The hyperfine ground state of an organic triplet with 12 nuclei

A spin 1, S₁, has H = Σ A S₁·I (model values, MHz) with 1 × ¹H (I = 1/2, A = 24), 1 × ¹H (I = 1/2, A = 20), 2 × ¹H (I = 1/2, A = 2), 2 × ¹H (I = 1/2, A = −1), 2 × ¹⁴N (I = 1, A = −5) and 4 × ¹⁴N (I = 1, A = −50). Bound the lowest energy E₀.

Bounds are rounded outwards (lower ones down, upper ones up), term by term in the sums for δ. Errors come from the printed bounds.

E₀ is at least the sum of the minima of H's parts, and for spins a ≤ b a dot product lies between −a(b+1) and ab. Nucleus by nucleus, E₀ ≥ −24×(1/2)×(1 + 1) − 20×(1/2)×(1 + 1) − 2×2×(1/2)×(1 + 1) − 2×1×1×(1/2) − 2×5×1×1 − 4×50×1×1 = −259.

Call the groups' total spins S₂ to S₇. A star of bonds has no sign problem, so by Perron–Frobenius the ground state has each at its largest size, K = 1/2 for S₂, 1/2 for S₃, 2×1/2 = 1 for S₄, 2×1/2 = 1 for S₅, 2×1 = 2 for S₆ and 4×1 = 4 for S₇. Lieb–Mattis gives its total spin, S = |1/2 + 1/2 + 1 − 1 − 2 − 4 − 1| = 6. The collinear state gives E₀ ≤ −1×(24×1/2 + 20×1/2 + 2×1 + 1×1 + 5×2 + 50×4) = −235, and group by group E₀ ≥ −24×(1/2)×(1 + 1) − 20×(1/2)×(1 + 1) − 2×1×(1 + 1) − 1×1×1 − 5×1×2 − 50×1×4 = −259.

Slice the couplings into nested layers, each with one coupling to a sum of spins S(…):
  4 S₁·S₂ ≥ −4×(1/2)×(1 + 1) = −4
  18 S₁·S(2,3) ≥ −18×1×(1 + 1) = −36
  2 S₁·S(2,3,4) ≥ −2×1×(2 + 1) = −6
  −S₁·S₅ ≥ −1×1×1 = −1
  −5 S₁·S₆ ≥ −5×1×2 = −10
  −50 S₁·S₇ ≥ −50×1×4 = −200
So E₀ ≥ −257.

The negative couplings give at least −211, and the positive ones can be treated better. Split S₁ into 2 spins 1/2, and minimize each alone. For spin 1/2 and A > 0 the ground state has every group up and the central spin down, mixed with single flip-flops. Its energy is −ΣAK/2 − δ, where the secular equation reads δ = Σ A²K/(2ΣAK + 2δ − A). Here 2ΣAK = 48 and A²K = 24²×1/2 = 288, 20²×1/2 = 200, 2²×1 = 4. The right side falls with δ, so upper and lower bounds alternate, starting from half the largest A:
  δ ≤ 12 gives δ ≥ 288/48 + 200/52 + 4/70 ≥ 6 + 3.846 + 0.057 = 9.903
  δ ≥ 9.903 gives δ ≤ 288/43.806 + 200/47.806 + 4/65.806 ≤ 6.58 + 4.19 + 0.07 = 10.84
  δ ≤ 10.84 gives δ ≥ 288/45.68 + 200/49.68 + 4/67.68 ≥ 6.304 + 4.025 + 0.059 = 10.388
  δ ≥ 10.388 gives δ ≤ 288/44.776 + 200/48.776 + 4/66.776 ≤ 6.433 + 4.101 + 0.06 = 10.594
So E₀ ≥ −211 − 2×(48/4 + 10.594) = −256.188.

From above, couple spins of sizes a and b to c (a ⊗ b → c), step by step. In a coupled state Sᵢ acts as gᵢS(X) (projection theorem), with g = 1 at first. Joining X to Y adds the energy G times the product S(X)·S(Y), where G = Σ A gᵢgⱼ over the bonds between them:
  Align S(1,7) to 5: g = 1/5 for spin 1 and 4/5 for spin 4, inner bonds −50×4 = −200.
  Align S(2,3) to 1: g = 1/2.
  S(1,7) with S(2,3), 5 ⊗ 1 → 4: product (20 − 30 − 2)/2 = −6, G = 24×(1/5)×(1/2) + 20×(1/5)×(1/2) = 4.4, energy −26.4; g scales by (30 − 6)/20 = 6/5 and −1/5.
  S(1,2,3,7) with S₆, 4 ⊗ 2 → 6: product (42 − 20 − 6)/2 = 8, G = −5×(6/25) = −1.2, energy −9.6; g scales by (20 + 8)/42 = 2/3 and 1/3.
  S(1,2,3,6,7) with S₄, 6 ⊗ 1 → 5: product (30 − 42 − 2)/2 = −7, G = 2×(4/25) = 0.32, energy −2.24; g scales by (42 − 7)/30 = 7/6 and −1/6.
  S(1,2,3,4,6,7) with S₅, 5 ⊗ 1 → 6: product (42 − 30 − 2)/2 = 5, G = −1×(14/75) = −14/75, energy −14/15.
So E₀ ≤ −200 − 26.4 − 9.6 − 2.24 − 14/15 = −17938/75, with S = 6.

Diagonalizing 134 states certifies −240.439 ≤ E₀ ≤ −240.438 MHz. Measured from the upper end, and relative to the 5.438 that it gains below the collinear state, the errors are 341% for nuclei, 341% for groups, 305% for layers, 290% for δ and 23% for the coupled state. At total Sᶻ = 6, ⟨Sᶻ⟩ ≈ 0.917 for S₁, −0.403 for S₂, −0.405 for S₃, −0.847 for S₄, 0.996 for S₅, 1.963 for S₆ and 3.779 for S₇.